Magnetization steps of spins 1/2 on a tube of 5 stacked squares

All 20 sites have spin s = 1/2. H = Σ J Sᵢ·Sⱼ over 36 bonds:
J = 1 on 1–2, 1–4, 1–5, 2–3, 2–6, 3–4, 3–7, 4–8, 5–6, 5–8, 5–9, 6–7, 6–10, 7–8, 7–11, 8–12, 9–10, 9–12, 9–13, 10–11, 10–14, 11–12, 11–15, 12–16, 13–14, 13–16, 13–17, 14–15, 14–18, 15–16, 15–19, 16–20, 17–18, 17–20, 18–19, 19–20
Bound the lowest energy E(S) of each total spin. With M the total Sᶻ, which M are provably the ground state's in H − hM?

Bounds on E(S) are rounded outwards (lower ones down, upper ones up), and the largest ε is rounded up. Gaps, steps and percentages come from the printed numbers.

The polarized state has E(10) = 36×0.25 = 9. A magnon Σ uᵢS⁻ᵢ lowers this by ε if εuᵢ = Σⱼ J sⱼ(uᵢ − uⱼ). Here Σⱼ J sⱼ is 1.5 on {1,2,3,4,17,18,19,20} and 2 on {5…16}. The largest ε is the top root of ε² − (13/2)ε + 41/4, just under 3.8091. Magnons are bosons whose hard cores and SᶻSᶻ repulsion (J > 0) only raise the energy, so E(10 − k) ≥ 9 − 3.8091k, and ε is the saturation field.

For S = 3, split H − 2M into solvable pieces and their symmetry images, whose minima add up to a lower bound. S(A) sums the spins on the sites A, and a ⊗ b → c gives the sizes of two spins and of their sum. M′ is a piece's own M:
  0.5 S(1,3)·S(2,4) − M′ is least at 1 ⊗ 1 → 1: 0.5×(−1) − 1×1 = −1.5; likewise S(17,19)·S(18,20)
  0.5 S(1,6)·S(2,5) − 0.5M′ is least at 1 ⊗ 1 → 0: 0.5×(−2) − 0.5×0 = −1 [8 images]
  0.5 S(5,10)·S(6,9) − 0.5M′ is least at 1 ⊗ 1 → 0: 0.5×(−2) − 0.5×0 = −1 [8 images]
Bonds in several pieces get their full J: 2×0.5 = 1 on 1–2, 1–5, 5–6, 5–9, 9–10 (and bonds equivalent by symmetry). The pieces' fields total 1 + 2×0.5 = 2 on 1, 2, 3, 4, 17, 18, 19, 20; 4×0.5 = 2 on 5…16. The sum is −2×1.5 − 8×1 − 8×1 = −19, so at M = S, E(S) ≥ −19 + 2S.

A moment bound minimizes ⟨H⟩ requiring only ⟨O†O⟩ ≥ 0 for spin polynomials O of a given degree, and that S² acts as S(S+1) in the moments used. From degree 2 it also uses two facts about a sector's lowest state: ⟨[H, Sᵢ·Sⱼ×Sₖ]⟩ = 0, and ⟨[O, [H, O]]⟩ ≥ 0 for O = Σ c Sᵢ·Sⱼ. At S = 3 the sizes are 24 (<0.1 s) and 1118 (6 s) moments. Certified bounds on E(S), with the pieces retuned for each S:
S | multiplets | magnons ≥ | pieces ≥ | degree 1 ≥ | degree 2 ≥ | trial ≤
9 | 19 | 5.190 | 5.000 | −11.167 | 5.190 | 5.191
8 | 170 | 1.381 | 1.000 | −14.346 | 1.644 | 1.729
7 | 950 | −2.428 | −3.000 | −17.165 | −1.563 | −1.379
6 | 3705 | −6.237 | −6.000 | −19.629 | −4.390 | −4.129
5 | 10,659 | −10.046 | −9.000 | −21.738 | −6.851 | −6.562
4 | 23,256 | −13.855 | −11.000 | −23.493 | −8.909 | −8.610
3 | 38,760 | −17.664 | −13.000 | −24.897 | −10.567 | −10.284
2 | 48,450 | −21.473 | −14.000 | −25.949 | −11.828 | −11.574
1 | 41,990 | −25.282 | −14.000 | −26.650 | −12.678 | −12.479
0 | 16,796 | −29.091 | −14.000 | −27.001 | −13.087 | −12.995

Relative to the spectrum's width, about 9 + 12.995 = 21.995, the worst gaps to the trial energies are 73% for magnons (at S = 0), 12% for pieces (at S = 3), 74% for degree 1 (at S = 9) and 1.4% for degree 2 (at S = 4).

M = S is lowest wherever its trial energy − hS is below the lower bound − hS′ of every other spin S′. That proves these steps below saturation:
  M = 0 between h = 0 and −12.678 + 12.995 = 0.317
  M = 1 between h = −12.479 + 13.087 = 0.608 and −11.828 + 12.479 = 0.651
  M = 7 between h = −1.379 + 4.39 = 3.011 and 1.644 + 1.379 = 3.023
  M = 8 between h = 1.729 + 1.563 = 3.292 and 5.19 − 1.729 = 3.461
  M = 9 between h = 5.191 − 1.644 = 3.547 and 9 − 5.191 = 3.809
The widest of these, at M = 0, spans 8.3% of the saturation field. The table leaves M = 2, 3, 4, 5 and 6 undecided. The graph is bipartite, so Lieb–Mattis gives S = 0 at h = 0 without any numerics.